17 free fermions in an undecomino

· · A B C ·
D E F G H I
J K · · · ·

A to K are unit squares. Spinless fermions fill the lowest 17 levels λₙ of the continuum −∇² in their union, which has hard walls. Bound each level and the total energy. Which level is sin πx sin πy?

Bounds are rounded outwards (lower ones down, upper ones up). Gaps and percentages come from the printed bounds.

With area 11, the Li–Yau bound on the sum is 2π×17²/11 ≥ 165.0. Cutting the region into rectangles, and freeing each side that isn't entirely wall, lowers every level. A rectangle's levels are π² times the sum of (half-waves/length)² along x and y:

piece | size | hard on | levels/π²
ABCFGH | 3×2 | bottom, top | 0 + (1/2)² = 1/4; (1/3)² + (1/2)² = 13/36; (2/3)² + (1/2)² = 25/36; 0 + 1 = 1; (1/3)² + 1 = 10/9; 1 + (1/2)² = 5/4; (2/3)² + 1 = 13/9; 1 + 1 = 2; (4/3)² + (1/2)² = 73/36; 0 + (3/2)² = 9/4; too high: (1/3)² + (3/2)² = 85/36
DEJK | 2×2 | left, bottom, top | (1/4)² + (1/2)² = 5/16; (3/4)² + (1/2)² = 13/16; (1/4)² + 1 = 17/16; (3/4)² + 1 = 25/16; (5/4)² + (1/2)² = 29/16; (1/4)² + (3/2)² = 37/16; too high: (5/4)² + 1 = 41/16
I | 1×1 | right, bottom, top | (1/2)² + 1 = 5/4; too high: (3/2)² + 1 = 13/4

Hard partitions raise every level:

piece | size | levels/π²
ABCFGH | 3×2 | (1/3)² + (1/2)² = 13/36; (2/3)² + (1/2)² = 25/36; (1/3)² + 1 = 10/9; 1 + (1/2)² = 5/4; (2/3)² + 1 = 13/9; 1 + 1 = 2; (4/3)² + (1/2)² = 73/36; (1/3)² + (3/2)² = 85/36; (2/3)² + (3/2)² = 97/36; (4/3)² + 1 = 25/9; too high: (5/3)² + (1/2)² = 109/36
DEJK | 2×2 | (1/2)² + (1/2)² = 1/2; (1/2)² + 1 = 5/4; 1 + (1/2)² = 5/4; 1 + 1 = 2; (1/2)² + (3/2)² = 5/2; (3/2)² + (1/2)² = 5/2; too high: 1 + (3/2)² = 13/4
I | 1×1 | 1 + 1 = 2; too high: 1 + 2² = 5

Crouzeix–Raviart levels μₙ on triangles of diameter at most h give 1/λₙ ≤ 1/μₙ + (0.1893h)² (Liu). This proves λ₁₉ ≥ 29.5, which lets the Lehmann–Goerisch method turn 18 piecewise polynomial Ritz functions into lower bounds. Level by level, there are four lower bounds and two upper ones:

n | ≥ cut | ≥ enclosing 6×3 box | ≥ Liu | ≥ Lehmann | ≤ Ritz | ≤ partitioned
1 | 2.46 | 1.37 | 3.40 | 3.4286 | 3.4287 | 3.57
2 | 3.08 | 2.19 | 4.64 | 4.6787 | 4.6788 | 4.94
3 | 3.56 | 3.56 | 6.20 | 6.2713 | 6.2714 | 6.86
4 | 6.85 | 4.66 | 9.46 | 9.6042 | 9.6043 | 10.97
5 | 8.01 | 5.48 | 10.86 | 10.9843 | 10.9845 | 12.34
6 | 9.86 | 5.48 | 11.20 | 11.3458 | 11.3460 | 12.34
7 | 10.48 | 6.85 | 12.17 | 12.3134 | 12.3136 | 12.34
8 | 10.96 | 7.95 | 12.96 | 13.1242 | 13.1243 | 14.26
9 | 12.33 | 8.77 | 15.01 | 15.2374 | 15.2376 | 19.74
10 | 12.33 | 10.14 | 16.39 | 16.6768 | 16.6771 | 19.74
11 | 14.25 | 10.96 | 19.35 | 19.7391 | 19.7393 | 19.74
12 | 15.42 | 10.96 | 19.37 | 19.7491 | 19.7494 | 20.02
13 | 17.88 | 11.24 | 21.99 | 22.4747 | 22.4762 | 23.31
14 | 19.73 | 12.33 | 22.86 | 23.2550 | 23.2602 | 24.68
15 | 20.01 | 14.25 | 24.00 | 24.4780 | 24.4847 | 24.68
16 | 22.20 | 14.25 | 24.95 | 25.5405 | 25.5452 | 26.60
17 | 22.82 | 14.53 | 25.76 | 26.3887 | 26.3986 | 27.42

Below, bracketing sums the cut and partitioned columns, and the finer Liu row and the last row sum theirs. The other rows are separate runs. Rows with a polynomial degree use Lehmann–Goerisch and Ritz, on meshes that are plain or graded towards the re-entrant corners. Liu's totals are compared with the last upper bound.

method | size | total ≥ | total ≤ | gap/upper | time
bracketing | 3 and 3 pieces | 212 | 284 | 25% | –
Liu, h = 0.50 | 246 edges | 207.5 | – | 22% | 50 ms
Liu, h = 0.13 | 4152 edges | 260.5 | – | 1.8% | 0.5 s
degree 2 | 71 functions | no bound, as Ritz value 18 is 31.66 | 296.9 | – | 7 ms
degree 3 | 172 functions | 253 | 268 | 5.6% | 20 ms
degree 3, graded | 478 functions | 258.0 | 267.0 | 3.4% | 50 ms
degree 5, graded | 2246 functions | 265.289 | 265.320 | 0.012% | 0.2 s

The function sin πx sin πy vanishes on every grid line, so 2π² = 19.739… is an exact level. Only the enclosure of λ₁₁ contains it, so it is that level, and simple. It has 11 nodal domains, which is all that Courant's theorem allows.